A strict-correlation bound on the ground state of three electrons hopping on 11 sites of a square lattice

A finite lattice model has three spin-½ electrons, at most two per site. The sites are A (0,0), B (1,0), C (2,0), D (3,0), E (0,1), F (1,1), G (2,1), H (3,1), J (2,2), K (3,2), L (3,3):

  A B C D
  E F G H
      J K
        L

The Coulomb pair energy 36/r is rounded to w = 36, 25, 18, 16, 13, 12, 11, 10, 8 at squared distances r² = 1, 2, 4, 5, 8, 9, 10, 13, 18. A pair on one site has w = 50. A trap 7r² around G gives the rounded site energies v = A 35, B 14, C 7, D 14, E 28, F 7, G 0, H 7, J 7, K 14, L 35. With n_i counting the particles on site i, the Hamiltonian is Ĥ = T + Σ v_i n_i + W, where W is the total repulsion and T hops with amplitude −t = −5 along the bonds AB, AE, BC, BF, CD, CG, DH, EF, FG, GH, GJ, HK, JK, KL. E₀ is its lowest eigenvalue.

Bounds are rounded outwards (lower ones down, upper ones up). Gaps come from the printed numbers.

The pair energies are
   A  B  C  D  E  F  G  H  J  K  L
A 50 36 18 12 36 25 16 11 13 10  8
B    50 36 18 25 36 25 16 16 13 10
C       50 36 16 25 36 25 18 16 11
D          50 11 16 25 36 16 18 12
E             50 36 18 12 16 11 10
F                50 36 18 25 16 13
G                   50 36 36 25 16
H                      50 25 36 18
J                         50 36 25
K                            50 36
L                               50

Upper bounds. Without hopping, a best configuration (list of occupied sites) is BDJ, with repulsion 18 + 16 + 16 = 50 and site energy 35, so E₀ ≤ 85. A trial vector from diagonalizing 605 states of least |S_z| gives E₀ ≤ 62.04, with ⟨n⟩ = A 0.06, B 0.32, C 0.32, D 0.33, E 0.12, F 0.46, G 0.25, H 0.30, J 0.39, K 0.43, L 0.03 (rounding makes them total 3.01). Gaps are relative to the 22.96 that hopping gains.

Lower bounds. For any potential u, Ĥ = (T + Σ (v_i + u_i) n_i) + (W − Σ u_i n_i). The first part describes free fermions, and is at least the sum of its lowest filled levels, which are rounded down here. The second is classical, and is at least its minimum over the 275 configurations.
1. Take u = 0. The filled levels sum to −2·8.47 + 2.12 = −14.82. The classical minimum is 32, at ADL. So E₀ ≥ 17.18 (gap 195%).
2. Take u = −v, which leaves bare hopping. The filled levels sum to −2·14.05 − 9.85 = −37.95. The classical minimum is 50 + 35 = 85, at BDJ (tied with BHJ, CFK, DFJ and DFK). So E₀ ≥ 47.05 (gap 65%).
3. Take the mean field of the trial occupations, Σ_{j≠i} w_ij ⟨n_j⟩ + 25⟨n_i⟩, rounded and shifted: u = (1, 16, 23, 12, 4, 20, 36, 24, 19, 13, 0). The filled levels sum to 2·15.92 + 19.49 = 51.33. The classical minimum is 63 − 65 = −2, at BGK (tied with BHJ). So E₀ ≥ 49.33 (gap 55%).
4. Maximize over u, which is Kohn–Sham theory with the strictly correlated functional, and round: u = (1, 13, 21, 14, 2, 20, 34, 21, 19, 12, 0). The filled levels sum to 2·14.72 + 18.26 = 47.70. The classical minimum is 53 − 49 = 4, at ADG (tied with 9 others). So E₀ ≥ 51.70 (gap 45%).

Before u is rounded, mixtures of the free ground states and of the classical minima share one density, A 0.07, B 0.44, C 0.33, D 0.16, E 0.11, F 0.39, G 0.27, H 0.35, J 0.35, K 0.51, L 0.04 (uncertified; rounding makes them total 3.02). The determinant of the filled levels is itself a trial state, with energy at most 68.7. The gap of 10.34 has two sources: the trial vector lies 4.22 above step 4's sum of levels and 6.12 above its classical minimum. Eight of the vector's likeliest configurations are
configuration | repulsion W | Σu | W − Σu above its minimum | probability
CFK | 25 + 16 + 16 = 57 | 53 | 0 | 0.083
DFK | 16 + 18 + 16 = 50 | 46 | 0 | 0.069
DFJ | 16 + 16 + 25 = 57 | 53 | 0 | 0.061
BHJ | 16 + 16 + 25 = 57 | 53 | 0 | 0.051
BDJ | 18 + 16 + 16 = 50 | 46 | 0 | 0.048
CFJ | 25 + 18 + 25 = 68 | 60 | 4 | 0.036
BGK | 25 + 13 + 25 = 63 | 59 | 0 | 0.035
FHJ | 18 + 25 + 25 = 68 | 60 | 4 | 0.033

Changing the hopping, with u optimized anew and each gap relative to that hopping's gain:
t | E₀ ≥, with u = 0 | E₀ ≥, best u | E₀ ≤ | gap
1 | 37.6 | 79.43 | 82.47 | 120%
2 | 34.0 | 72.95 | 78.66 | 90%
5 | 17.1 | 51.70 | 62.04 | 45%
8 | −2.8 | 29.68 | 41.65 | 28%
20 | −89.4 | −60.33 | −46.48 | 11%
80 | −541.1 | −514.37 | −499.71 | 2.5%